Counting the levels of the Hellmann pseudopotential

In the continuum in three dimensions, H = −½∇² + V(r) in atomic units, with V(r) = −1/r + 2e^(−0.5r)/r. For E = −0.01, −0.02 and −0.04, limit the number N(ℓ) of levels below E with angular momentum ℓ, and the total Σ(2ℓ + 1)N(ℓ).

Limits and their constants are rounded outwards to the digits shown (lower ones down, upper ones up), before being turned into whole counts. The tables' limits and the percentages come from the printed numbers.

In t = ln r, N(ℓ) counts the levels of −d²/dt² − q below −λ², where λ = ℓ + ½ and q = r²(E − V)/0.5. At E = −0.01, q = r(2 − 0.02r − 4e^(−0.5r)), which peaks at r ≈ 50 and vanishes at 1.41 and 100. As q ≤ 50 ≤ 7.5², only ℓ ≤ 6 can count (Hardy). Each nodal interval needs its own share of ∫q₊^p dt, where q₊ = max(q, 0) (Bargmann for p = 1, otherwise Glaser–Martin–Grosse–Thirring):
∫q₊ dt ≈ 93.247, times 1/2, gives N ≤ 46.63/λ
∫q₊² dt ≈ 3287.4, times 3/16, gives N ≤ 616.4/λ³
∫q₊⁴ dt ≈ 5706300, times 945/8192, gives N ≤ 658300/λ⁷
Solvable wells in t, with y ∝ r^b, give both limits. Morse's c + A(2y − y²) has ⌈(√A − √(λ² − c))/|b| − ½⌉ levels. A negative count means none. Interval arithmetic proves:
(a) Aimed at ℓ = 0, y = r/50 allows q ≥ −3.19 + 53(2y − y²), so N ≥ ⌈6.780 − √(λ² + 3.19)⌉.
(b) Aimed at ℓ = 0, y = r/50 allows q ≤ 50(2y − y²), so N ≤ ⌈6.572 − λ⌉.
The table has the three integral limits that depend on λ, which are to be rounded down, and the lettered ones, which are to be rounded up. Then come the range that all the limits prove, and the true N from a validated node count.
ℓ | p=1 | p=2 | p=4 | (a) | (b) | proved | N
0 | 93.3 | 4940 | 84300000 | 4.92 | 6.08 | 5–7 | 6
1 | 31.1 | 183 | 38600 | 4.44 | 5.08 | 5–6 | 5
2 | 18.7 | 39.5 | 1080 | 3.70 | 4.08 | 4–5 | 4
3 | 13.4 | 14.4 | 103 | 2.85 | 3.08 | 3–4 | 4
4 | 10.4 | 6.77 | 17.7 | 1.93 | 2.08 | 2–3 | 3
5 | 8.48 | 3.71 | 4.33 | 0.99 | 1.08 | 1–2 | 2
6 | 7.18 | 2.25 | 1.35 | 0.03 | 0.08 | 1 | 1
The total, 131, is bracketed by 5 + 15 + 20 + 21 + 18 + 11 + 13 = 103 and 7 + 18 + 25 + 28 + 27 + 22 + 13 = 140. For ℓ ≤ 6, Bargmann alone allows 636, and all the integrals 467. Numerically, as λ rises from ½, N drops at λ ≈ 0.79, 2.38, 3.53, 4.57, 5.57 and 6.57. These have Σλ ≈ 23.41 and Σλ³ ≈ 609.8, which are 50% and 99% of their Lieb–Thirring limits, 46.63 and 616.4.

At E = −0.02, q = r(2 − 0.04r − 4e^(−0.5r)), which peaks at r ≈ 25 and vanishes at 1.44 and 50.0. As q ≤ 25 ≤ 5.5², only ℓ ≤ 4 can count. The integrals are about 43.267, 789.94 and 351140, so N ≤ 21.64/λ, 148.2/λ³ and 40510/λ⁷.
(a) Aimed at ℓ = 0, y = r/25 allows q ≥ −3.45 + 28(2y − y²), so N ≥ ⌈4.791 − √(λ² + 3.45)⌉.
(b) Aimed at ℓ = 0, y = r/25 allows q ≤ 25(2y − y²), so N ≤ ⌈4.500 − λ⌉.
ℓ | p=1 | p=2 | p=4 | (a) | (b) | proved | N
0 | 43.3 | 1190 | 5190000 | 2.86 | 4.00 | 3–4 | 4
1 | 14.5 | 43.92 | 2380 | 2.40 | 3.00 | 3 | 3
2 | 8.66 | 9.49 | 66.4 | 1.67 | 2.00 | 2 | 2
3 | 6.19 | 3.46 | 6.30 | 0.82 | 1.00 | 1 | 1
4 | 4.81 | 1.63 | 1.09 | −0.08 | 0.00 | 0 | 0
The total, 30, is bracketed by 3 + 9 + 10 + 7 = 29 and 4 + 9 + 10 + 7 = 30.

At E = −0.04, q = 2r − 0.08r² − 4r e^(−0.5r), which peaks at r ≈ 13 and vanishes at 1.51 and 25.0. As q ≤ 12.41 ≤ 4.5², only ℓ ≤ 3 can count. The integrals are about 18.311, 170.03 and 19060, so N ≤ 9.156/λ, 31.89/λ³ and 2199/λ⁷.
Pöschl and Teller's c + Ay/(1 + y)² has ⌈(√(A + b²/4) − 2√(λ² − c))/b − ½⌉ levels.
(a) Aimed at ℓ = 0, y = r/13 allows q ≥ −3.94 + 16(2y − y²), so N ≥ ⌈3.500 − √(λ² + 3.94)⌉.
(b) Aimed at ℓ = 2, y = r/13 allows q ≤ 0.44 + 12(2y − y²), so N ≤ ⌈2.965 − √(λ² − 0.44)⌉ for λ² > 0.44.
(c) Aimed at ℓ = 0, y = (r/9.9)^(5/2) allows q ≤ 68y/(1 + y)², so N ≤ ⌈2.837 − 4λ/5⌉.
ℓ | p=1 | p=2 | p=4 | (a) | (b) | (c) | proved | N
0 | 18.4 | 256 | 282000 | 1.45 | none | 2.44 | 2–3 | 2
1 | 6.11 | 9.45 | 129 | 1.01 | 1.62 | 1.64 | 2 | 2
2 | 3.67 | 2.05 | 3.61 | 0.30 | 0.56 | 0.84 | 1 | 1
3 | 2.62 | 0.75 | 0.35 | −0.53 | −0.47 | 0.04 | 0 | 0
The total, 13, is bracketed by 2 + 6 + 5 = 13 and 3 + 6 + 5 = 14.